Certifying the spin gap of bicyclo[3.1.0]hexatriene in the Pariser–Parr–Pople model

The molecule is C₆H₄, with the SMILES C1=CC2=CC2=C1. Its six carbons, numbered in that order, have one π orbital each, and the seven bonds are 1–2–3–4–5–6, 1–6 and 3–5. The Hamiltonian is H = −Σ tᵢⱼhᵢⱼ + U Σ nᵢ↑nᵢ↓ + Σ Vᵢⱼ(nᵢ − 1)(nⱼ − 1), where hᵢⱼ = Σσ (c†ᵢσ cⱼσ + h.c.) hops along a bond. The hopping tᵢⱼ is 2.2 eV on 3–5, and 2.4 eV on the other bonds, with U = 11.13 eV. The geometry is idealized as flat, with bonds of 1.4 Å and regular rings. The last sum has each pair of atoms once. At r Å apart, Vᵢⱼ is the Mataga–Nishimoto form U/(1 + Ur/14.4) rounded to 0.01 eV, which at the shortest distances gives 5.35 eV at 1.40 Å, 4.05 eV at 2.265 Å and 3.53 eV at 2.78 Å.

For six π electrons in this finite lattice model, E(S) is the lowest energy with total spin S. Which spin lies lowest, and by how much?

Bounds are rounded outwards (lower ones down, upper ones up, after a tiny safety margin that can shift even round values). Gaps and percentages come from the rounded numbers.

The Hückel levels are −5.745, −2.710, −1.540, 2.005, 3.740 and 4.250 eV, so six free electrons close a shell below a gap of 3.545 eV. Atom by atom, the frontier orbitals are (0, 0.60, 0.38, 0, −0.38, −0.60) at −1.540 eV and (0.46, −0.19, −0.30, 0.72, −0.30, −0.19) at 2.005 eV. The odd ring on atoms 3, 4 and 5 puts the graph outside Lieb's theorem.

S | multiplets | free electrons | E(S) ≤ (numerical eigenvector)
0 | 175 | −19.99 | −12.200
1 | 189 | −16.45 | −9.656
2 | 35 | −10.00 | −5.619
3 | 1 | 0.00 | 0.001

The trial states suggest Δ = E(1) − E(0) ≈ 2.544 eV, but a positive lower bound on Δ needs a lower bound on E(1) above −12.200 eV. We minimize ⟨H⟩ over moments for which ⟨A†B⟩ is a positive semidefinite matrix, and verify the dual solution in interval arithmetic. The sector enters as ⟨A†Z⟩ = 0 for Z = Σnᵢ − 6 and the total Sᶻ − S and S⁺, which annihilate a multiplet's top state. Moments are averaged over the symmetry (2↔6, 3↔5). Rung 0 draws A and B from 1, cᵢσ, nᵢ, nᵢ↑nᵢ↓, cᵢ↑cᵢ↓ and the spins Sᵢ, and each later rung adds a family, all together with adjoints, spin-rotated images and i ↔ j.

rung | added | moments | seconds | E(0) ≥ | E(1) ≥ | Δ ≥ | Δ ≤
0 | – | 69 and 123 | 0.1 | −19.425 | −15.832 | −3.632 | 9.769
1 | nᵢ↓cᵢ↑ on the 6 atoms | 94 and 173 | 0.1 | −14.003 | −11.680 | 0.520 | 4.347
2 | c†c and cc on all 15 pairs (the D, Q and G conditions) | 270 and 623 | 2.2 | −12.470 | −9.844 | 2.356 | 2.814
3 | Sᶻᵢcⱼ↑ + S⁻ᵢcⱼ↓ on the 7 bonds | 334 and 754 | 2.7 | −12.420 | −9.838 | 2.362 | 2.764
4 | nᵢcⱼ↑ on the 7 bonds | 448 and 990 | 4.0 | −12.371 | −9.820 | 2.380 | 2.715
5 | c†ⱼ↓cᵢ↑cᵢ↓ on the 7 bonds | 607 and 1308 | 6.4 | −12.313 | −9.799 | 2.401 | 2.657
6 | Sᶻᵢcₖ↑ + S⁻ᵢcₖ↓ on the 7 pairs i, k two bonds apart | 768 and 1711 | 14 | −12.264 | −9.770 | 2.430 | 2.608

Rung 1 is the first to prove Δ > 0, and the last bracket is 7.0% as wide as the expected gap. For the other spins, rung 0 without the condition on S⁺ gives E(S) ≥ −9.696 eV for all S ≥ 2. So the ground state is a singlet, and these bounds put every other spin at least 2.430 eV higher. Here the sectors are small enough for verified Cholesky factorizations of H − E. With the numerical eigenvectors they give −12.2001 ≤ E(0) ≤ −12.2000 eV and −9.6564 ≤ E(1) ≤ −9.6563 eV, so 2.5436 ≤ Δ ≤ 2.5438 eV. The differences of each rung's two lower bounds, 2.323, 2.626, 2.582, 2.551, 2.514 and 2.494 eV from rung 1 on, are only estimates. At rung 6, a rotation-invariant mixture with only ⟨S²⟩ ≥ 2 has 768 moments and gives E(1) ≥ −10.678 eV, a loss of 0.908 eV. Keeping Sᶻ = 1 but dropping the condition on S⁺ gives −9.773 eV, a loss of 0.003 eV.

Some uncertified moments at rung 6, beside the symmetry-averaged trial states', are:

moment | S = 0, optimum | S = 0, trial | S = 1, optimum | S = 1, trial
⟨Sᶻ₁⟩ | 0.000 | 0.000 | 0.061 | 0.004
⟨Sᶻ₂⟩ | 0.000 | 0.000 | 0.205 | 0.228
⟨Sᶻ₃⟩ | 0.000 | 0.000 | 0.084 | 0.081
⟨Sᶻ₄⟩ | 0.000 | 0.000 | 0.359 | 0.379
⟨h₁₂⟩ | 1.212 | 1.220 | 1.074 | 1.159
⟨h₂₃⟩ | 1.209 | 1.214 | 0.794 | 0.706
⟨h₃₄⟩ | 1.202 | 1.211 | 0.628 | 0.609
⟨h₃₅⟩ | 0.386 | 0.382 | 1.142 | 1.308
electrons per orbital at −2.710 | 1.877 | 1.885 | 1.747 | 1.851
electrons per orbital at −1.540 | 1.878 | 1.887 | 1.129 | 1.020
electrons per orbital at 2.005 | 0.123 | 0.113 | 0.915 | 0.949
electrons per orbital at 3.740 | 0.113 | 0.107 | 0.137 | 0.104